Bounds on the charge gap of s-indacene in the Hubbard model

The molecule is C₁₂H₈, with the SMILES C1=CC2=CC3=CC=CC3=CC2=C1. Its 12 carbons, numbered in that order, have one π orbital each, and the 14 bonds are 1–2–…–12, 1–12, 3–11 and 5–9. The Hamiltonian is H = −Σ tᵢⱼhᵢⱼ + U Σ nᵢ↑nᵢ↓, where hᵢⱼ = Σσ (c†ᵢσ cⱼσ + h.c.) hops along a bond. The hopping tᵢⱼ is 0.9 on 3–11 and 5–9, and 1 on the other bonds, with U = 4.

E(N) is the lowest energy of this finite lattice model with N π electrons and any spin. We bound Δ = E(13) + E(11) − 2E(12), the model's ionization energy less its electron affinity.

Bounds are rounded outwards (lower ones down, upper ones up). Differences and percentages come from the printed numbers.

The Hückel levels are −2.3851, −1.9616, −1.3396, −1.1274, −0.6466, −0.5644, 0, 0.8385, 1.5466, 1.6259, 1.7740 and 2.2396, so 12 free electrons close a shell below a gap of 0.5644. Atom by atom, the frontier orbitals are (0.44, 0.12, −0.37, 0, 0.37, −0.12, −0.44, −0.12, 0.37, 0, −0.37, 0.12) at −0.5644 and (0, 0.41, 0, −0.41, 0, 0.41, 0, −0.41, 0, 0.41, 0, −0.41) at 0.

energy | N = 11 | N = 12 | N = 13 | second difference
free electrons | −15.4850 | −16.0494 | −16.0494 | 0.5644
least interaction energy | 0 | 0 | 4 | 4
best determinant found (upper bounds) | −6.889 | −5.784 | −3.128 | 1.551
Lanczos vector (upper bounds) | −8.533 | −7.223 | −4.970 | 0.943

The Lanczos vectors have spins 1/2, 0 and 1/2. To prove Δ > 0, lower bounds on E(11) and E(13) must add up to more than 2×(−7.223) = −14.446. For each N we minimize ⟨H⟩ over moments for which ⟨A†B⟩ is a positive semidefinite matrix and ⟨A†(Σnᵢ − N)⟩ = 0, averaging over the four permutations of the atoms that preserve H, and verify the dual solution in interval arithmetic. For N = 11 and 13 every multiplet has a member with total Sᶻ = ½, so that is fixed too. Rung 0 draws A and B from 1, cᵢσ, nᵢ, nᵢ↑nᵢ↓, cᵢ↑cᵢ↓ and the spins Sᵢ, and each later rung adds a family, all together with adjoints, spin-rotated images and i ↔ j.

rung | added | most moments | seconds | E(11) ≥ | E(12) ≥ | E(13) ≥ | Δ ≥ | Δ ≤
0 | – | 261 | 0.6 | −15.485 | −15.883 | −12.042 | −13.081 | 18.263
1 | nᵢ↓cᵢ↑ on the 12 atoms | 371 | 0.8 | −10.141 | −8.838 | −6.274 | −1.969 | 4.173
2 | Sᶻᵢcⱼ↑ + S⁻ᵢcⱼ↓ on the 14 bonds | 859 | 4.1 | −9.399 | −8.068 | −5.632 | −0.585 | 2.633
3 | Sᶻᵢcₖ↑ + S⁻ᵢcₖ↓ on the 20 pairs i, k two bonds apart | 2157 | 24 | −9.201 | −7.765 | −5.401 | −0.156 | 2.027
4 | c†ⱼ↓cᵢ↑cᵢ↓ on the 14 bonds | 3330 | 69 | −9.177 | −7.760 | −5.386 | −0.117 | 2.017
5 | c†ᵢσ cⱼσ′ and cᵢσ cⱼσ′ on the 14 bonds | 3943 | 107 | −9.141 | −7.751 | −5.353 | −0.048 | 1.999

No rung decides the sign of Δ, which the trial states put at 0.943. The last brackets on the three energies are 0.608, 0.528 and 0.383 wide, which makes that on Δ 2.047 wide, or 217% of the trial states' |Δ|.

Rung 3 gives these bounds when it is told less about the sector.

rung 3 with | E(11) ≥ | E(12) ≥ | E(13) ≥ | Δ ≥ | Δ ≤
no condition on Sᶻ | −9.238 | −7.765 | −5.446 | −0.238 | 2.027
only ⟨Σnᵢ⟩ = N | −9.238 | −7.765 | −5.447 | −0.239 | 2.027

These are some of the last rung's uncertified moments, with the symmetry-averaged trial states' in brackets.

moment | N = 11 | N = 12 | N = 13
⟨n₁⟩ | 0.934 (0.935) | 1.001 (0.996) | 1.078 (1.081)
⟨n₂⟩ | 0.923 (0.921) | 1.002 (1.016) | 1.083 (1.083)
⟨n₃⟩ | 0.911 (0.915) | 1.003 (0.992) | 1.100 (1.106)
⟨n₄⟩ | 0.899 (0.894) | 0.990 (0.990) | 1.057 (1.040)
Σ⟨nᵢ↑nᵢ↓⟩ | 0.914 (1.050) | 1.242 (1.248) | 1.996 (2.102)

For other values of U rung 3 gives:

U | E(11) | E(12) | E(13) | Δ ≥ | trial Δ | Δ ≤
1 | [−13.279, −13.183] | [−13.258, −13.200] | [−12.792, −12.741] | 0.329 | 0.476 | 0.592
2 | [−11.555, −11.269] | [−10.975, −10.756] | [−9.962, −9.801] | −0.005 | 0.442 | 0.880
8 | [−6.853, −5.889] | [−4.551, −4.120] | [1.134, 1.836] | 2.521 | 4.187 | 5.049
16 | [−5.121, −4.172] | [−2.364, −2.143] | [10.941, 11.674] | 10.106 | 11.788 | 12.230